A two-dimensional exciton near a dielectric interface in a magnetic field

At the distance d = 0.5 begins a medium with 9 times the permittivity, so v = 1/r − 0.8/√(r² + 1). In excitonic units the relative motion in the continuum plane has H = −½∇² + V, with V = −v + 0.005r² for equal masses and zero pseudomomentum in a field B = 0.2. Enclose E, the third level with angular momentum m = 1.

Bounds are rounded outwards (lower ones down, upper ones up), and coefficients so as to raise the parabola. Gaps and percentages come from the printed numbers.

On radial functions, with measure r dr, H = −½(d²/dr² + (1/r)d/dr) + 0.5/r² + V. Near 0, v ≈ 1/r − 0.8, and far out v ≈ 0.2/r + 0.4/r³. Since V ≥ −1/r, the Coulomb level with two nodes, n = 7/2, gives E ≥ −1²/(2·3.5²) = −2/49. V is concave in r², so it lies below the parabola −0.0405 + 0.005232r² that touches at r = 7.8. Its frequency is ω = √0.010464, so E ≤ −0.0405 + 6ω ≤ 0.5733.

Some values, each from the unrounded v:
r | r·v | V | parabola
0.2 | 0.843 | −4.22 | −0.0403
0.7 | 0.541 | −0.771 | −0.0379
2 | 0.284 | −0.122 | −0.0196
3 | 0.241 | −0.0354 | 0.00659
5 | 0.216 | 0.0819 | 0.0903
7 | 0.208 | 0.215 | 0.216
10 | 0.204 | 0.480 | 0.483
20 | 0.201 | 1.99 | 2.05
30 | 0.200 | 4.49 | 4.67

Temple's E ≥ ⟨H⟩ − variance/(ρ − ⟨H⟩) needs a floor ρ under all but three levels of m = 1. Counting nodes in a staircase below V gives ρ = 0.723.

Lehmann's and Ritz's bounds from r (1 + (α − 2/3)r)exp(−αr), with a geometric sequence of α chosen afresh in each row. The moments (uncertified) are Ritz's, and the variance is that of the mixture with the highest Temple bound. Gaps are relative to the last ⟨v⟩.
functions | first α | ratio | ⟨r⟩ | ⟨v⟩ | variance | lower | upper | gap/⟨v⟩ | seconds, given the α
3 | 0.54 | 1.3 | 7.06 | 0.139 | 0.031 | 0.30 | 0.64 | 4.4 | 0.02
4 | 0.7 | 1.2 | 6.63 | 0.0907 | 0.021 | 0.43 | 0.57 | 1.8 | 0.2
5 | 0.7 | 1.2 | 7.33 | 0.0782 | 0.012 | 0.487 | 0.558 | 0.91 | 0.03
7 | 0.6 | 1.2 | 6.90 | 0.0782 | 0.0033 | 0.520 | 0.536 | 0.21 | 0.04
10 | 0.7 | 1.2 | 6.76 | 0.0779 | 5.9e-4 | 0.5284 | 0.5312 | 0.036 | 0.05
14 | 0.3 | 1.2 | 6.74 | 0.0779 | 1.8e-4 | 0.53016 | 0.53054 | 0.0049 | 0.07
19 | 0.3 | 1.2 | 6.74 | 0.0779 | 1.2e-5 | 0.530444 | 0.530504 | 7.7e-4 | 0.09

So 0.530444 ≤ E ≤ 0.530504. Half of the variance comes from r < 13 with three functions, and from r < 18 with 19. Relative to ⟨v⟩, the earlier lower bound falls short of the best upper one by 733% (Coulomb).

Varying d:
d | parabola | lower | upper
0.175 | 0.5741 | 0.54947 | 0.55006
0.35 | 0.5738 | 0.53974 | 0.54022
0.5 | 0.5733 | 0.530444 | 0.530504
0.7 | 0.5725 | 0.51800 | 0.51827
1.4 | 0.5678 | 0.48761 | 0.48774